# A lower bound from sets of anticommuting Pauli strings: 6 electrons in 5 orbitals of the anion N[CH-]S with its C–S bond stretched to 2.15 Å

The anion CH₄NS⁻ (SMILES N[CH-]S), with its C–S bond stretched from 1.89 to 2.15 Å. Bond lengths in Å: N–C 1.45. We keep 6 electrons in 5 atom-centred combinations of RHF/6-31G orbitals, and freeze the other 28. They are 1 = sp(N→C), 2 = sp(C→N), 3 = p(C→S), 4 = sp(S→C), 5 = p(S). Only the Coulomb integrals (pp|qq) and the larger exchange integrals (pq|pq) are kept, and the mean field of the others is included in h. Off-diagonal elements of h that are smaller than 20 millihartree are dropped.

H = Σ h_pq E_pq + ½ Σ (pq|rs) (E_pq E_rs − δ_qr E_ps), where E_pq = a†_p↑ a_q↑ + a†_p↓ a_q↓. It is defined by these rounded integrals, in units of 10 millihartree, with h_pq = h_qp and (pq|rs) = (qp|rs) = (rs|pq). Any others are zero.
h11 = −190, h22 = −182, h33 = −176, h44 = −195, h55 = −172, h12 = −46, h14 = −2, h23 = −6, h24 = −2, h25 = 4, h34 = −19
(11|11) = 93, (11|22) = 51, (11|33) = 40, (11|44) = 22, (11|55) = 18, (22|22) = 77, (22|33) = 61, (22|44) = 28, (22|55) = 22, (33|33) = 65, (33|44) = 32, (33|55) = 24, (44|44) = 54, (44|55) = 43, (55|55) = 45
(23|23) = 6, (45|45) = 4

Proved bounds are rounded outwards, and the gaps between them come from the printed numbers. Means, estimates and other approximate numbers below are rounded one at a time, so a list of them can miss its exact total in the last digit, and one that shows as zero may just be small. The bounds and gains that are used to compare choices come from unrounded coefficients, so a proof with rounded ones can differ from them. Choices that are combined are tuned again together, so their gains do not simply add.

The aim is to bound the lowest energy E with three up and three down electrons from below, mainly by using which terms of H anticommute.

## Pauli strings

Give each spin orbital a qubit, and write a string as its 5 up qubits, a dot and its 5 down qubits. The Jordan–Wigner mapping turns an occupation into (1 − Z)/2, and a hop a†_p a_q + a†_q a_p into (XZ…ZX + YZ…ZY)/2, running from p to q. With fixed numbers of up and down electrons, exchanging X and Y in a half that has an even number of each, as all of ours do, leaves a string's mean unchanged, and so does exchanging the two halves, in a ground state that is even or odd under reversing all spins. So we may add up the coefficients of such equivalent strings, and later use whichever of them is convenient. Then E is the mean, in that ground state, of
−495.5 + 12.5 ZIIII·IIIII − 15.5 IZIII·IIIII − 10.5 IIZII·IIIII + 45 IIIZI·IIIII + 44.5 IIIIZ·IIIII + 25.5 ZZIII·IIIII + 20 ZIZII·IIIII + 11 ZIIZI·IIIII + 9 ZIIIZ·IIIII + 23.25 ZIIII·ZIIII + 25.5 ZIIII·IZIII + 20 ZIIII·IIZII + 11 ZIIII·IIIZI + 9 ZIIII·IIIIZ + 27.5 IZZII·IIIII + 14 IZIZI·IIIII + 11 IZIIZ·IIIII + 19.25 IZIII·IZIII + 30.5 IZIII·IIZII + 14 IZIII·IIIZI + 11 IZIII·IIIIZ + 16 IIZZI·IIIII + 12 IIZIZ·IIIII + 16.25 IIZII·IIZII + 16 IIZII·IIIZI + 12 IIZII·IIIIZ + 19.5 IIIZZ·IIIII + 13.5 IIIZI·IIIZI + 21.5 IIIZI·IIIIZ + 11.25 IIIIZ·IIIIZ − 92 XXIII·IIIII − 4 XZZXI·IIIII − 12 IXXII·IIIII − 4 IXZXI·IIIII + 8 IXZZX·IIIII − 38 IIXXI·IIIII + 6 IXXII·IXXII + 4 IIIXX·IIIXX

Each string P has P² = 1, so 1 ± P = (1 ± P)²/2 is a square. Bounding every string by itself gives E ≥ −495.5 − 715.5 = −1211.

## A trial state

H is small enough to diagonalize numerically, so we use the ground state and its energy to choose a short trial state, allowing up to nine configurations and 36 determinants in all. For an upper bound, mix these configurations, where |↑↓022⟩ means a†_1↑ a†_2↓ a†_4↑ a†_4↓ a†_5↑ a†_5↓ acting on the vacuum, and so on:
φ1 = |↑↓022⟩ − |↓↑022⟩
φ2 = |20022⟩
φ3 = |02022⟩
φ4 = |↑↓↑↓2⟩ − |↑↓↓↑2⟩ − |↓↑↑↓2⟩ + |↓↑↓↑2⟩
φ5 = |20↑↓2⟩ − |20↓↑2⟩
φ6 = |02↑↓2⟩ − |02↓↑2⟩
φ7 = |↑↓202⟩ − |↓↑202⟩
φ8 = |20202⟩
φ9 = |02202⟩
The determinant |↑↓022⟩ has the energy −190 − 182 − 2·195 − 2·172 + 54 + 45 + 51 + 2·22 + 2·18 + 2·28 + 2·22 + 4·43 − 2·4 = −612. By the Slater–Condon rules, the lower triangle of ⟨φi|H + 612|φj⟩ is
φ1: 0
φ2: −92, 14
φ3: −92, 0, 54
φ4: −76, 0, 0, 44
φ5: 0, −38, 0, −184, 26
φ6: 0, 0, −38, −184, 0, 154
φ7: 0, 0, 0, −76, 0, 0, 154
φ8: 0, 0, 0, 0, −38, 0, −92, 67
φ9: 0, 0, 0, 0, 0, −38, −92, 0, 155
Take ψ = 49 φ1 + 50 φ2 + 34 φ3 + 33 φ4 + 37 φ5 + 21 φ6 + 13 φ7 + 15 φ8 + 8 φ9. Then ⟨ψ|H + 612|ψ⟩ = −1777647 and ⟨ψ|ψ⟩ = 17061, so E ≤ −612 − 1777647/17061 ≤ −716.19.

## Using the numbers of electrons

A term c P wastes |c| + c ⟨P⟩, which we work out, like the later slacks and sums of squares, from unrounded means. In ψ, the strings with only Z waste about 448.6, because they can't all take their best signs at once, and the others waste 46.2. But the numbers of electrons are fixed, so
M↑ = 1 + ZIIII·IIIII + IZIII·IIIII + IIZII·IIIII + IIIZI·IIIII + IIIIZ·IIIII
is zero. So we can add ½ (M B + B M) for any B, which is the product M B without the pairs of strings that anticommute. Each string in B adds its coefficient to all its products with a single Z, so it can reduce several of them at once. We can also subtract a product (1 ± P)(1 ± P′) of commuting strings, which is a square, and wastes little if one factor nearly vanishes in ψ. We let B have a constant, each single Z and each hop with a nonzero (pq|rr), and allow every product in which P and P′ are single Z, or are ZZ that share a Z. We expect good multiples to cancel the strings whose signs are wrong for ψ, and to leave large ones with the right sign, as the next step will need those. To find the multiples, we don't use ψ, but look ahead, and tune them for a high bound together with sets of anticommuting strings of any size, with a small penalty on the products. We keep those multiples throughout, though others may suit single strings or pairs better. With multiples that were tuned numerically, together with anticommuting sets, adding
M↑ (12.25 − 0.25 ZIIII·IIIII − 2.25 IZIII·IIIII − 3.25 IIZII·IIIII − 10.75 IIIZI·IIIII − 8.75 IIIIZ·IIIII − 9 IIIII·ZIIII − 11 IIIII·IZIII − 12 IIIII·IIZII − 4 IIIII·IIIZI)
and subtracting
7.75(1 + ZIIII·IIIII)(1 + IIIII·ZIIII) + 2(1 − IZIII·IIIII)(1 − IIZII·IIIII) + 3.5(1 − IIZII·IIIII)(1 − IIIII·IIZII) + 8.5(1 + IIIZI·IIIII)(1 + IIIII·IIIZI) + 17.5(1 + IIIZI·IIIII)(1 + IIIII·IIIIZ) + 11.25(1 + IIIIZ·IIIII)(1 + IIIII·IIIIZ) + 16.5(1 + ZZIII·IIIII)(1 + ZIZII·IIIII) + 5.5(1 + ZZIII·IIIII)(1 + ZIIII·ZIIII) + (1 + ZZIII·IIIII)(1 − ZIIII·IIIZI) + (1 − ZIIII·IIZII)(1 − ZIIII·IIIZI) + (1 + IZZII·IIIII)(1 + IZIZI·IIIII) + 0.75(1 + IZZII·IIIII)(1 + IZIII·IIZII)
leaves the constant −584.75 and these strings.

| string | coefficient | mean in ψ |
| --- | --- | --- |
| IZIII·IIIII | −14.5 | 0.20 |
| IIZII·IIIII | −4.5 | 0.46 |
| IIIZI·IIIII | 8 | −0.46 |
| IIIIZ·IIIII | 8 | −1.00 |
| ZIIII·ZIIII | 1 | −0.11 |
| IZZII·IIIII | 1.75 | 0.07 |
| IZIII·IZIII | 8.25 | −0.11 |
| IZIII·IIZII | 6.75 | 0.07 |
| IIIZI·IIIZI | 1 | 0.07 |
| XXIII·IIIII | −92 | 0.97 |
| XZZXI·IIIII | −4 | 0.00 |
| IXXII·IIIII | −12 | 0.00 |
| IXZXI·IIIII | −4 | 0.00 |
| IXZZX·IIIII | 8 | 0.00 |
| IIXXI·IIIII | −38 | 0.87 |
| IXXII·IXXII | 6 | 0.00 |
| IIIXX·IIIXX | 4 | 0.00 |

The products waste about 7.3. Now the strings with only Z waste about 36.8 and the others 46.2, and bounding each by itself gives E ≥ −584.75 − 221.75 = −806.5.

## Pairs of anticommuting strings

Two strings anticommute when the number of places at which they have different letters, neither of them I, is odd. If all the strings in A = Σ c P anticommute with each other, their cross terms cancel and A² = Σ c². So for any r ≥ √(Σ c²), r + A ≥ (r + A)²/2r ≥ 0, and the whole set costs r in place of Σ |c|. We take r to be that root, rounded up. A small term x that joins a large term z then adds only about x²/2z. So we expect a string whose mean is small to do best with a partner that is large and already has the right sign. A large string can be divided among several sets, and it is best divided in proportion to the sizes of its partners.

Searching numerically through the 51 inequivalent pairs for the best bound, and then dropping any that add little, gives these.

| set | r | slack in ψ |
| --- | --- | --- |
| −14.5 IZIII·IIIII − 25.4 XXIII·IIIII | 29.25 | 1.85 |
| ZIIII·ZIIII − 1.8 XXIII·IIIII | 2.06 | 0.21 |
| 8.25 IZIII·IZIII − 14.5 XXIII·IIIII | 16.69 | 1.74 |
| 6.75 IZIII·IIZII − 11.8 XXIII·IIIII | 13.6 | 2.67 |
| −7 XXIII·IIIII − 4 XZZXI·IIIII | 8.07 | 1.31 |
| −21 XXIII·IIIII − 12 IYYII·IIIII | 24.19 | 3.90 |
| 8 IIIIZ·IIIII + 8 IXZZX·IIIII | 11.32 | 3.32 |
| 8 IIIZI·IIIII − 13.7 IIXXI·IIIII | 15.87 | 0.35 |
| 1.75 IZZII·IIIII − 3 IIXXI·IIIII | 3.48 | 1.01 |
| −4 IXZXI·IIIII − 6.8 IIXXI·IIIII | 7.89 | 2.01 |
| −4.5 IIZII·IIIII − 7.7 IIYYI·IIIII | 8.92 | 0.19 |
| −10.5 XXIII·IIIII + 6 IYYII·IXXII | 12.1 | 1.95 |
| −6.8 IIXXI·IIIII + 4 IIIYY·IIIXX | 7.89 | 2.01 |

That leaves, outside any set,
IIIZI·IIIZI
whose sizes add up to 1, with a slack of about 1.07 in ψ.
Hence E ≥ −584.75 − 29.25 − 2.06 − 16.69 − 13.6 − 8.07 − 24.19 − 11.32 − 15.87 − 3.48 − 7.89 − 8.92 − 12.1 − 7.89 − 1 = −747.08.

## Larger sets

The same square shows that the means of anticommuting strings obey the uncertainty relation Σ ⟨P⟩² ≤ 1. The bound above, with its best shares, would be reached if each string had the mean −c/r of its set, or ±1 outside any set. A larger set can help only if those means break the relation. Repeat the numerical search, with sets of any size. Its result includes seven larger sets. The table has the three with the largest r, and for comparison four random sets, cut to their three largest strings. The last column is what each would add alone to the pairs' bound (computed, not proved).

| source | strings | means that reach the bound | their sum of squares | the same sum in ψ | gain |
| --- | --- | --- | --- | --- | --- |
| the search | IZIII·IIIII, XXIII·IIIII, IYZYI·IIIII, IYZZY·IIIII, IYYII·IXXII | 0.50, 0.87, 0.51, −0.71, −0.50 | 2.00 | 0.97 | 6.5 |
| the search | IZIII·IZIII, XXIII·IIIII, IYYII·IIIII, IYZYI·IIIII, IYZZY·IIIII | −0.50, 0.87, 0.50, 0.51, −0.71 | 2.00 | 0.95 | 6.9 |
| the search | IIIZI·IIIII, XZZXI·IIIII, IXZXI·IIIII, IIXXI·IIIII, IIIYY·IIIXX | −0.51, 0.50, 0.51, 0.86, −0.51 | 1.76 | 0.96 | 4.4 |
| random | IZIII·IIIII, XXIII·IIIII, IYYII·IIIII | 0.50, 0.87, 0.50 | 1.25 | 0.97 | 3.6 |
| random | IIZII·IIIII, IXXII·IIIII, IIYYI·IIIII | 0.51, 0.50, 0.86 | 1.25 | 0.96 | 1.3 |
| random | IZZII·IIIII, IXZXI·IIIII, IIXXI·IIIII | −0.51, 0.51, 0.86 | 1.26 | 0.75 | 0.7 |
| random | IZIII·IIZII, IIIII·IXXII, IIIII·IIYYI | −0.50, 0.50, 0.86 | 1.24 | 0.75 | 0.6 |

In full, that search gives these sets.

| set | r | slack in ψ |
| --- | --- | --- |
| ZIIII·ZIIII − 2.7 XXIII·IIIII − 0.4 XZZXI·IIIII | 2.91 | 0.19 |
| 1.75 IZZII·IIIII − 4.5 XXIII·IIIII − 0.2 IYZYI·IIIII + 0.4 IYZZY·IIIII | 4.85 | 0.62 |
| 8.25 IZIII·IZIII − 24.7 XXIII·IIIII − 5 IYYII·IIIII − 0.9 IYZYI·IIIII + 2.2 IYZZY·IIIII | 26.63 | 1.83 |
| 6.75 IZIII·IIZII − 20.2 XXIII·IIIII − 4.2 IYYII·IIIII − 0.7 IYZYI·IIIII + 1.8 IYZZY·IIIII | 21.8 | 2.75 |
| −4.5 IIZII·IIIII − 2.8 IXXII·IIIII − 13.4 IIYYI·IIIII | 14.42 | 0.76 |
| −14.5 IZIII·IIIII − 39.9 XXIII·IIIII − 1.3 IYZYI·IIIII + 3.6 IYZZY·IIIII + 6 IYYII·IXXII | 43.05 | 1.64 |
| 8 IIIZI·IIIII − 3.6 XZZXI·IIIII − 0.9 IXZXI·IIIII − 24.6 IIXXI·IIIII + 4 IIIYY·IIIXX | 26.44 | 1.49 |

That leaves, outside any set,
8 IIIIZ·IIIII + IIIZI·IIIZI
whose sizes add up to 9, with a slack of about 1.07 in ψ.
Hence E ≥ −584.75 − 2.91 − 4.85 − 26.63 − 21.8 − 14.42 − 43.05 − 26.44 − 9 = −733.85.

## Result

So −733.85 ≤ E ≤ −716.19 is proved for this Hamiltonian. The window is 17.66 wide (about 177 millihartree). Diagonalizing in floating point gives E ≈ −716.79, which isn't part of the proof.

# The same method for 6 electrons in 5 orbitals of the anion N[CH-]S with its C–S bond stretched to 2.50 Å

The anion CH₄NS⁻ (SMILES N[CH-]S), with its C–S bond stretched from 1.89 to 2.50 Å. Bond lengths in Å: N–C 1.45. We keep 6 electrons in 5 atom-centred combinations of RHF/6-31G orbitals, and freeze the other 28. They are 1 = sp(N→C), 2 = sp(C→N), 3 = p(C→S), 4 = sp(S→C), 5 = p(S). Only the Coulomb integrals (pp|qq) and the larger exchange integrals (pq|pq) are kept, and the mean field of the others is included in h. Off-diagonal elements of h that are smaller than 20 millihartree are dropped.

H = Σ h_pq E_pq + ½ Σ (pq|rs) (E_pq E_rs − δ_qr E_ps), where E_pq = a†_p↑ a_q↑ + a†_p↓ a_q↓. It is defined by these rounded integrals, in units of 10 millihartree, with h_pq = h_qp and (pq|rs) = (qp|rs) = (rs|pq). Any others are zero.
h11 = −182, h22 = −166, h33 = −156, h44 = −183, h55 = −165, h12 = −46, h23 = −5, h25 = 3, h34 = −11
(11|11) = 92, (11|22) = 51, (11|33) = 40, (11|44) = 19, (11|55) = 17, (22|22) = 77, (22|33) = 59, (22|44) = 24, (22|55) = 20, (33|33) = 60, (33|44) = 26, (33|55) = 21, (44|44) = 51, (44|55) = 41, (55|55) = 44
(23|23) = 5, (45|45) = 3

The aim is to bound the lowest energy E with three up and three down electrons from below, mainly by using which terms of H anticommute.

## Pauli strings

Give each spin orbital a qubit, and write a string as its 5 up qubits, a dot and its 5 down qubits. With fixed numbers of up and down electrons, exchanging X and Y in a half that has an even number of each, as all of ours do, leaves a string's mean unchanged, and so does exchanging the two halves, in a ground state that is even or odd under reversing all spins. So we may add up the coefficients of such equivalent strings, and later use whichever of them is convenient. Then E is the mean, in that ground state, of
−457 + 9 ZIIII·IIIII − 24 IZIII·IIIII − 17.5 IIZII·IIIII + 49 IIIZI·IIIII + 45.5 IIIIZ·IIIII + 25.5 ZZIII·IIIII + 20 ZIZII·IIIII + 9.5 ZIIZI·IIIII + 8.5 ZIIIZ·IIIII + 23 ZIIII·ZIIII + 25.5 ZIIII·IZIII + 20 ZIIII·IIZII + 9.5 ZIIII·IIIZI + 8.5 ZIIII·IIIIZ + 27 IZZII·IIIII + 12 IZIZI·IIIII + 10 IZIIZ·IIIII + 19.25 IZIII·IZIII + 29.5 IZIII·IIZII + 12 IZIII·IIIZI + 10 IZIII·IIIIZ + 13 IIZZI·IIIII + 10.5 IIZIZ·IIIII + 15 IIZII·IIZII + 13 IIZII·IIIZI + 10.5 IIZII·IIIIZ + 19 IIIZZ·IIIII + 12.75 IIIZI·IIIZI + 20.5 IIIZI·IIIIZ + 11 IIIIZ·IIIIZ − 92 XXIII·IIIII − 10 IXXII·IIIII + 6 IXZZX·IIIII − 22 IIXXI·IIIII + 5 IXXII·IXXII + 3 IIIXX·IIIXX

Bounding every string by itself gives E ≥ −457 − 678 = −1135.

## A trial state

H is small enough to diagonalize numerically, so we use the ground state and its energy to choose a short trial state, allowing up to nine configurations and 36 determinants in all. For an upper bound, mix these configurations, where |↑↓022⟩ means a†_1↑ a†_2↓ a†_4↑ a†_4↓ a†_5↑ a†_5↓ acting on the vacuum, and so on:
φ1 = |↑↓022⟩ − |↓↑022⟩
φ2 = |20022⟩
φ3 = |02022⟩
φ4 = |↑↓↑↓2⟩ − |↑↓↓↑2⟩ − |↓↑↑↓2⟩ + |↓↑↓↑2⟩
φ5 = |20↑↓2⟩ − |20↓↑2⟩
φ6 = |02↑↓2⟩ − |02↓↑2⟩
φ7 = |↑↓202⟩ − |↓↑202⟩
φ8 = |20202⟩
φ9 = |02202⟩
The determinant |↑↓022⟩ has the energy −182 − 166 − 2·183 − 2·165 + 51 + 44 + 51 + 2·19 + 2·17 + 2·24 + 2·20 + 4·41 − 2·3 = −580. By the Slater–Condon rules, the lower triangle of ⟨φi|H + 580|φj⟩ is
φ1: 0
φ2: −92, 9
φ3: −92, 0, 58
φ4: −44, 0, 0, 74
φ5: 0, −22, 0, −184, 32
φ6: 0, 0, −22, −184, 0, 176
φ7: 0, 0, 0, −44, 0, 0, 192
φ8: 0, 0, 0, 0, −22, 0, −92, 82
φ9: 0, 0, 0, 0, 0, −22, −92, 0, 177
Take ψ = 47 φ1 + 50 φ2 + 32 φ3 + 22 φ4 + 25 φ5 + 13 φ6 + 5 φ7 + 6 φ8 + 3 φ9. Then ⟨ψ|H + 580|ψ⟩ = −1030559 and ⟨ψ|ψ⟩ = 11561, so E ≤ −580 − 1030559/11561 ≤ −669.14.

## Using the numbers of electrons

A term c P wastes |c| + c ⟨P⟩, which we work out, like the later slacks and sums of squares, from unrounded means. In ψ, the strings with only Z waste about 432.3, because they can't all take their best signs at once, and the others waste 33.6. But the numbers of electrons are fixed, so
M↑ = 1 + ZIIII·IIIII + IZIII·IIIII + IIZII·IIIII + IIIZI·IIIII + IIIIZ·IIIII
is zero. So we can add ½ (M B + B M) for any B, which is the product M B without the pairs of strings that anticommute. With multiples that were tuned numerically, together with anticommuting sets, adding
M↑ (10.25 + 0.25 ZIIII·IIIII − 1.25 IZIII·IIIII − 1.75 IIZII·IIIII − 9.75 IIIZI·IIIII − 8.75 IIIIZ·IIIII − 9.25 IIIII·ZIIII − 11.25 IIIII·IZIII − 11.25 IIIII·IIZII − 1.75 IIIII·IIIZI + 0.75 IIIII·IIIIZ)
and subtracting
5(1 + ZIIII·IIIII)(1 + IIIII·ZIIII) + 4.5(1 − IZIII·IIIII)(1 − IIZII·IIIII) + 4.25(1 − IZIII·IIIII)(1 − IIIII·IIZII) + 0.5(1 − IZIII·IIIII)(1 + IIIII·IIIIZ) + 3.75(1 − IIZII·IIIII)(1 − IIIII·IIZII) + 0.75(1 + IIIZI·IIIII)(1 + IIIIZ·IIIII) + 11(1 + IIIZI·IIIII)(1 + IIIII·IIIZI) + 19.5(1 + IIIZI·IIIII)(1 + IIIII·IIIIZ) + 11.75(1 + IIIIZ·IIIII)(1 + IIIII·IIIIZ) + 18.25(1 + ZZIII·IIIII)(1 + ZIZII·IIIII) + 4.75(1 + ZZIII·IIIII)(1 + ZIIII·ZIIII) + (1 + ZZIII·IIIII)(1 − ZIIII·IIIZI) + 0.5(1 − ZIIII·IIZII)(1 − ZIIII·IIIZI) + (1 + IZZII·IIIII)(1 + IZIZI·IIIII)
leaves the constant −554.5 and these strings.

| string | coefficient | mean in ψ |
| --- | --- | --- |
| ZIIII·IIIII | 0.25 | −0.21 |
| IZIII·IIIII | −17 | 0.21 |
| IIZII·IIIII | −4 | 0.68 |
| IIIZI·IIIII | 5.5 | −0.68 |
| IIIIZ·IIIII | 3.5 | −1.00 |
| ZZIII·IIIII | 0.5 | −1.00 |
| ZIZII·IIIII | 0.25 | −0.13 |
| ZIIII·ZIIII | 4 | −0.11 |
| ZIIII·IZIII | 0.25 | 0.11 |
| IZZII·IIIII | 0.25 | 0.13 |
| IZIII·IZIII | 8 | −0.11 |
| IZIII·IIZII | 2.75 | 0.13 |
| IIIZZ·IIIII | −0.25 | 0.68 |
| XXIII·IIIII | −92 | 0.96 |
| IXXII·IIIII | −10 | 0.00 |
| IXZZX·IIIII | 6 | 0.00 |
| IIXXI·IIIII | −22 | 0.72 |
| IXXII·IXXII | 5 | 0.00 |
| IIIXX·IIIXX | 3 | 0.00 |

The products waste about 4.9. Now the strings with only Z waste about 31.4 and the others 33.6, and bounding each by itself gives E ≥ −554.5 − 184.5 = −739.

## Pairs of anticommuting strings

Searching numerically through the 45 inequivalent pairs for the best bound, and then dropping any that add little, gives these.

| set | r | slack in ψ |
| --- | --- | --- |
| −17 IZIII·IIIII − 29.9 XXIII·IIIII | 34.4 | 2.03 |
| 4 ZIIII·ZIIII − 7 XXIII·IIIII | 8.07 | 0.89 |
| 8 IZIII·IZIII − 14 XXIII·IIIII | 16.13 | 1.77 |
| 2.75 IZIII·IIZII − 4.8 XXIII·IIIII | 5.54 | 1.26 |
| 0.5 ZZIII·IIIII − 0.3 IXXII·IIIII | 0.59 | 0.09 |
| −17 XXIII·IIIII − 9.7 IYYII·IIIII | 19.58 | 3.20 |
| −10.5 XXIII·IIIII + 6 IYZZY·IIIII | 12.1 | 1.98 |
| 5.5 IIIZI·IIIII − 11.2 IIXXI·IIIII | 12.48 | 0.72 |
| −4 IIZII·IIIII − 8.2 IIYYI·IIIII | 9.13 | 0.54 |
| −8.8 XXIII·IIIII + 5 IYYII·IXXII | 10.13 | 1.65 |
| 3.5 IIIIZ·IIIII + 1.7 IIIXX·IIIXX | 3.9 | 0.40 |
| −2.6 IIXXI·IIIII + 1.3 IIIYY·IIIXX | 2.91 | 1.05 |

That leaves, outside any set,
0.25 ZIIII·IIIII + 0.25 ZIZII·IIIII + 0.25 ZIIII·IZIII + 0.25 IZZII·IIIII − 0.25 IIIZZ·IIIII
whose sizes add up to 1.25, with a slack of about 1.06 in ψ.
Hence E ≥ −554.5 − 34.4 − 8.07 − 16.13 − 5.54 − 0.59 − 19.58 − 12.1 − 12.48 − 9.13 − 10.13 − 3.9 − 2.91 − 1.25 = −690.71.

## Larger sets

Repeat the numerical search, with sets of any size. Its result includes eight larger sets. The table has the three with the largest r, and for comparison four random sets, cut to their three largest strings. The last column is what each would add alone to the pairs' bound (computed, not proved).

| source | strings | means that reach the bound | their sum of squares | the same sum in ψ | gain |
| --- | --- | --- | --- | --- | --- |
| the search | IZIII·IIIII, XXIII·IIIII, IYYII·IIIII, IYZZY·IIIII | 0.50, 0.87, 0.50, −0.50 | 1.49 | 0.97 | 5.5 |
| the search | IZIII·IZIII, XXIII·IIIII, IYYII·IIIII, IYZZY·IIIII | −0.50, 0.87, 0.50, −0.50 | 1.49 | 0.94 | 4.5 |
| the search | IZIII·IIIII, XXIII·IIIII, IYZZY·IIIII, IYYII·IXXII | 0.50, 0.87, −0.50, −0.50 | 1.49 | 0.97 | 4.3 |
| random | IIZII·IIIII, IXXII·IIIII, IIYYI·IIIII | 0.44, 0.50, 0.90 | 1.25 | 0.97 | 1.3 |
| random | IIIZI·IIIII, IIXXI·IIIII, IIIYY·IIIXX | −0.44, 0.90, −0.44 | 1.19 | 0.97 | 0.7 |
| random | ZIZII·IIIII, XXIII·IIIII, IYYII·IXXII | −1.00, 0.87, −0.50 | 2.00 | 0.94 | 0.2 |
| random | XXIII·IIIII, IYYII·IIIII, IYZZY·IIIII | 0.87, 0.50, −0.50 | 1.25 | 0.93 | 2.1 |

In full, that search gives these sets.

| set | r | slack in ψ |
| --- | --- | --- |
| 4 ZIIII·ZIIII − 10.3 XXIII·IIIII | 11.05 | 0.69 |
| 0.25 ZIZII·IIIII − 0.7 XXIII·IIIII − 0.1 IYYII·IIIII | 0.75 | 0.04 |
| −9.8 IZIII·IIIII − 28.8 XXIII·IIIII − 4.8 IYYII·IIIII + 2 IYZZY·IIIII | 30.87 | 1.07 |
| 8 IZIII·IZIII − 23.3 XXIII·IIIII − 3.8 IYYII·IIIII + 1.7 IYZZY·IIIII | 24.99 | 1.67 |
| 2.75 IZIII·IIZII − 8 XXIII·IIIII − 1.3 IYYII·IIIII + 0.6 IYZZY·IIIII | 8.58 | 1.21 |
| −7.2 IZIII·IIIII − 20.9 XXIII·IIIII + 1.5 IYZZY·IIIII + 3.4 IYYII·IXXII | 22.42 | 0.77 |
| −4 IIZII·IIIII − 9.2 IIXXI·IIIII + 1.6 IYYII·IXXII | 10.16 | 0.85 |
| 3.5 IIIIZ·IIIII + 0.2 IXZZX·IIIII + 0.6 IIIXX·IIIXX | 3.56 | 0.06 |
| 5.5 IIIZI·IIIII − 12.8 IIXXI·IIIII + 2.4 IIIYY·IIIXX | 14.14 | 1.23 |

That leaves, outside any set,
0.25 ZIIII·IIIII + 0.5 ZZIII·IIIII + 0.25 ZIIII·IZIII + 0.25 IZZII·IIIII − 0.25 IIIZZ·IIIII
whose sizes add up to 1.5, with a slack of about 0.84 in ψ.
Hence E ≥ −554.5 − 11.05 − 0.75 − 30.87 − 24.99 − 8.58 − 22.42 − 10.16 − 3.56 − 14.14 − 1.5 = −682.52.

## Result

So −682.52 ≤ E ≤ −669.14 is proved for this Hamiltonian. The window is 13.38 wide (about 134 millihartree). Diagonalizing in floating point gives E ≈ −669.68, which isn't part of the proof.

# The same method for 6 electrons in 5 orbitals of the anion N[CH-]S with its C–S bond stretched to 3.00 Å

The anion CH₄NS⁻ (SMILES N[CH-]S), with its C–S bond stretched from 1.89 to 3.00 Å. Bond lengths in Å: N–C 1.45. We keep 6 electrons in 5 atom-centred combinations of RHF/6-31G orbitals, and freeze the other 28. They are 1 = sp(N→C), 2 = sp(C→N), 3 = p(S), 4 = p′(S), 5 = p(C). Only the Coulomb integrals (pp|qq) and the larger exchange integrals (pq|pq) are kept, and the mean field of the others is included in h. Off-diagonal elements of h that are smaller than 20 millihartree are dropped.

H = Σ h_pq E_pq + ½ Σ (pq|rs) (E_pq E_rs − δ_qr E_ps), where E_pq = a†_p↑ a_q↑ + a†_p↓ a_q↓. It is defined by these rounded integrals, in units of 10 millihartree, with h_pq = h_qp and (pq|rs) = (qp|rs) = (rs|pq). Any others are zero.
h11 = −170, h22 = −147, h33 = −163, h44 = −161, h55 = −134, h12 = −46, h15 = −3, h25 = 4, h35 = 5, h45 = 3
(11|11) = 92, (11|22) = 51, (11|33) = 15, (11|44) = 14, (11|55) = 41, (22|22) = 77, (22|33) = 18, (22|44) = 17, (22|55) = 58, (33|33) = 45, (33|44) = 39, (33|55) = 19, (44|44) = 44, (44|55) = 18, (55|55) = 58
(25|25) = 5

The aim is to bound the lowest energy E with three up and three down electrons from below, mainly by using which terms of H anticommute.

## Pauli strings

Give each spin orbital a qubit, and write a string as its 5 up qubits, a dot and its 5 down qubits. With fixed numbers of up and down electrons, exchanging X and Y in a half that has an even number of each, as all of ours do, leaves a string's mean unchanged, and so does exchanging the two halves, in a ground state that is even or odd under reversing all spins. So we may add up the coefficients of such equivalent strings, and later use whichever of them is convenient. Then E is the mean, in that ground state, of
−408.5 + 3 ZIIII·IIIII − 33 IZIII·IIIII + 49.5 IIZII·IIIII + 51 IIIZI·IIIII − 28.5 IIIIZ·IIIII + 25.5 ZZIII·IIIII + 7.5 ZIZII·IIIII + 7 ZIIZI·IIIII + 20.5 ZIIIZ·IIIII + 23 ZIIII·ZIIII + 25.5 ZIIII·IZIII + 7.5 ZIIII·IIZII + 7 ZIIII·IIIZI + 20.5 ZIIII·IIIIZ + 9 IZZII·IIIII + 8.5 IZIZI·IIIII + 26.5 IZIIZ·IIIII + 19.25 IZIII·IZIII + 9 IZIII·IIZII + 8.5 IZIII·IIIZI + 29 IZIII·IIIIZ + 19.5 IIZZI·IIIII + 9.5 IIZIZ·IIIII + 11.25 IIZII·IIZII + 19.5 IIZII·IIIZI + 9.5 IIZII·IIIIZ + 9 IIIZZ·IIIII + 11 IIIZI·IIIZI + 9 IIIZI·IIIIZ + 14.5 IIIIZ·IIIIZ − 92 XXIII·IIIII − 6 XZZZX·IIIII + 8 IXZZX·IIIII + 10 IIXZX·IIIII + 6 IIIXX·IIIII + 5 IXZZX·IXZZX

Bounding every string by itself gives E ≥ −408.5 − 658.5 = −1067.

## A trial state

H is small enough to diagonalize numerically, so we use the ground state and its energy to choose a short trial state, allowing up to nine configurations and 36 determinants in all. For an upper bound, mix these configurations, where |↑↓220⟩ means a†_1↑ a†_2↓ a†_3↑ a†_3↓ a†_4↑ a†_4↓ acting on the vacuum, and so on:
φ1 = |↑↓220⟩ − |↓↑220⟩
φ2 = |20220⟩
φ3 = |02220⟩
φ4 = |↑↓↑2↓⟩ − |↑↓↓2↑⟩ − |↓↑↑2↓⟩ + |↓↑↓2↑⟩
φ5 = |20↑2↓⟩ − |20↓2↑⟩
φ6 = |02↑2↓⟩ − |02↓2↑⟩
φ7 = |↑↓2↑↓⟩ − |↑↓2↓↑⟩ − |↓↑2↑↓⟩ + |↓↑2↓↑⟩
φ8 = |202↑↓⟩ − |202↓↑⟩
φ9 = |022↑↓⟩ − |022↓↑⟩
The determinant |↑↓220⟩ has the energy −170 − 147 − 2·163 − 2·161 + 45 + 44 + 51 + 2·15 + 2·14 + 2·18 + 2·17 + 4·39 = −541. By the Slater–Condon rules, the lower triangle of ⟨φi|H + 541|φj⟩ is
φ1: 0
φ2: −92, 6
φ3: −92, 0, 61
φ4: 20, 0, 0, 98
φ5: 0, 10, 0, −184, 38
φ6: 0, 0, 10, −184, 0, 194
φ7: 12, 0, 0, 0, 0, 0, 106
φ8: 0, 6, 0, 0, 0, 0, −184, 42
φ9: 0, 0, 6, 0, 0, 0, −184, 0, 198
Take ψ = 46 φ1 + 50 φ2 + 30 φ3 − 9 φ4 − 11 φ5 − 6 φ6 − 5 φ7 − 6 φ8 − 3 φ9. Then ⟨ψ|H + 541|ψ⟩ = −695980 and ⟨ψ|ψ⟩ = 8460, so E ≤ −541 − 695980/8460 ≤ −623.26.

## Using the numbers of electrons

A term c P wastes |c| + c ⟨P⟩, which we work out, like the later slacks and sums of squares, from unrounded means. In ψ, the strings with only Z waste about 410.3, because they can't all take their best signs at once, and the others waste 33.5. But the numbers of electrons are fixed, so
M↑ = 1 + ZIIII·IIIII + IZIII·IIIII + IIZII·IIIII + IIIZI·IIIII + IIIIZ·IIIII
is zero. So we can add ½ (M B + B M) for any B, which is the product M B without the pairs of strings that anticommute. With multiples that were tuned numerically, together with anticommuting sets, adding
M↑ (13.5 + 0.5 ZIIII·IIIII − IZIII·IIIII − 8 IIZII·IIIII − 7.5 IIIZI·IIIII − 1.5 IIIIZ·IIIII − 9.75 IIIII·ZIIII − 15.75 IIIII·IZIII + 1.25 IIIII·IIZII + 1.75 IIIII·IIIZI − 10.75 IIIII·IIIIZ)
and subtracting
3.5(1 + ZIIII·IIIII)(1 + IIIII·ZIIII) + 4.5(1 − IZIII·IIIII)(1 − IIIIZ·IIIII) + 4.5(1 − IZIII·IIIII)(1 + IIIII·IIZII) + 4.5(1 − IZIII·IIIII)(1 + IIIII·IIIZI) + 2.5(1 − IZIII·IIIII)(1 − IIIII·IIIIZ) + 4.25(1 + IIZII·IIIII)(1 + IIIZI·IIIII) + 12.5(1 + IIZII·IIIII)(1 + IIIII·IIZII) + 22.5(1 + IIZII·IIIII)(1 + IIIII·IIIZI) + 12.75(1 + IIIZI·IIIII)(1 + IIIII·IIIZI) + 3.75(1 − IIIIZ·IIIII)(1 − IIIII·IIIIZ) + 19.25(1 + ZZIII·IIIII)(1 + ZIIIZ·IIIII) + (1 + ZZIII·IIIII)(1 − ZIIII·IIZII) + (1 + ZZIII·IIIII)(1 − ZIIII·IIIZI)
leaves the constant −509 and these strings.

| string | coefficient | mean in ψ |
| --- | --- | --- |
| ZIIII·IIIII | 0.25 | −0.22 |
| IZIII·IIIII | −20.25 | 0.22 |
| IIIZI·IIIII | 2 | −0.98 |
| IIIIZ·IIIII | −12.75 | 0.90 |
| ZZIII·IIIII | 3.75 | −1.00 |
| ZIIIZ·IIIII | 0.25 | −0.19 |
| ZIIII·ZIIII | 9.75 | −0.10 |
| IZIIZ·IIIII | 0.25 | 0.19 |
| IZIII·IZIII | 3.5 | −0.10 |
| IIZZI·IIIII | −0.25 | 0.90 |
| XXIII·IIIII | −92 | 0.96 |
| XZZZX·IIIII | −6 | 0.00 |
| IXZZX·IIIII | 8 | 0.00 |
| IIXZX·IIIII | 10 | −0.37 |
| IIIXX·IIIII | 6 | −0.20 |
| IXZZX·IXZZX | 5 | 0.00 |

The products waste about 2.5. Now the strings with only Z waste about 29.8 and the others 33.5, and bounding each by itself gives E ≥ −509 − 180 = −689.

## Pairs of anticommuting strings

Searching numerically through the 41 inequivalent pairs for the best bound, and then dropping any that add little, gives these.

| set | r | slack in ψ |
| --- | --- | --- |
| −20.25 IZIII·IIIII − 36.9 XXIII·IIIII | 42.1 | 2.18 |
| 9.75 ZIIII·ZIIII − 17.8 XXIII·IIIII | 20.3 | 2.17 |
| 3.5 IZIII·IZIII − 6.4 XXIII·IIIII | 7.3 | 0.78 |
| 3.75 ZZIII·IIIII − 2.1 XZZZX·IIIII | 4.3 | 0.55 |
| −7.2 XXIII·IIIII − 3.9 XZZZX·IIIII | 8.19 | 1.25 |
| −14.6 XXIII·IIIII + 8 IYZZY·IIIII | 16.65 | 2.58 |
| −9.25 IIIIZ·IIIII + 10 IIXZX·IIIII | 13.63 | 1.60 |
| 2 IIIZI·IIIII + 2.2 IIIXX·IIIII | 2.98 | 0.58 |
| −3.5 IIIIZ·IIIII + 3.8 IIIXX·IIIII | 5.17 | 1.25 |
| −9.1 XXIII·IIIII + 5 IYZZY·IXZZX | 10.39 | 1.62 |

That leaves, outside any set,
0.25 ZIIII·IIIII + 0.25 ZIIIZ·IIIII + 0.25 IZIIZ·IIIII − 0.25 IIZZI·IIIII
whose sizes add up to 1, with a slack of about 0.72 in ψ.
Hence E ≥ −509 − 42.1 − 20.3 − 7.3 − 4.3 − 8.19 − 16.65 − 13.63 − 2.98 − 5.17 − 10.39 − 1 = −641.01.

## Larger sets

Repeat the numerical search, with sets of any size. Its result includes five larger sets. The table has the three with the largest r, and for comparison four random sets, cut to their three largest strings. The last column is what each would add alone to the pairs' bound (computed, not proved).

| source | strings | means that reach the bound | their sum of squares | the same sum in ψ | gain |
| --- | --- | --- | --- | --- | --- |
| the search | IZIII·IIIII, XXIII·IIIII, IYZZY·IXZZX | 0.48, 0.88, −0.48 | 1.23 | 0.97 | 2.0 |
| the search | ZIIII·ZIIII, XXIII·IIIII, XZZZX·IIIII | −0.48, 0.88, 0.48 | 1.23 | 0.94 | 1.7 |
| the search | IZIII·IIIII, XXIII·IIIII, IYZZY·IIIII | 0.48, 0.88, −0.48 | 1.23 | 0.97 | 3.0 |
| random | ZIIII·IIIII, XXIII·IIIII, XZZZX·IIIII | −1.00, 0.88, 0.48 | 2.00 | 0.97 | 0.2 |
| random | IIIIZ·IIIII, XZZZX·IIIII, IIXZX·IIIII | 0.68, 0.48, −0.74 | 1.23 | 0.95 | 1.4 |
| random | IIIIZ·IIIII, IXZZX·IIIII, IIXZX·IIIII | 0.68, −0.48, −0.74 | 1.23 | 0.95 | 1.5 |
| random | IZIII·IZIII, XXIII·IIIII, IYZZY·IIIII | −0.48, 0.88, −0.48 | 1.23 | 0.94 | 1.3 |

In full, that search gives these sets.

| set | r | slack in ψ |
| --- | --- | --- |
| 9.75 ZIIII·ZIIII − 26.4 XXIII·IIIII − 3.7 XZZZX·IIIII | 28.39 | 1.97 |
| −8.9 IZIII·IIIII − 24.5 XXIII·IIIII + 3.9 IYZZY·IIIII | 26.36 | 0.83 |
| 3.5 IZIII·IZIII − 9.7 XXIII·IIIII + 1.5 IYZZY·IIIII | 10.43 | 0.73 |
| 2 IIIZI·IIIII + 0.6 IIIXX·IIIII | 2.09 | 0.01 |
| −12.75 IIIIZ·IIIII − 2.3 XZZZX·IIIII + 2.6 IXZZX·IIIII + 10 IIXZX·IIIII + 5.4 IIIXX·IIIII | 17.43 | 1.16 |
| −11.35 IZIII·IIIII − 31.4 XXIII·IIIII + 5 IYZZY·IXZZX | 33.77 | 1.07 |

That leaves, outside any set,
0.25 ZIIII·IIIII + 3.75 ZZIII·IIIII + 0.25 ZIIIZ·IIIII + 0.25 IZIIZ·IIIII − 0.25 IIZZI·IIIII
whose sizes add up to 4.75, with a slack of about 0.72 in ψ.
Hence E ≥ −509 − 28.39 − 26.36 − 10.43 − 2.09 − 17.43 − 33.77 − 4.75 = −632.22.

## Result

So −632.22 ≤ E ≤ −623.26 is proved for this Hamiltonian. The window is 8.96 wide (about 90 millihartree). Diagonalizing in floating point gives E ≈ −623.42, which isn't part of the proof.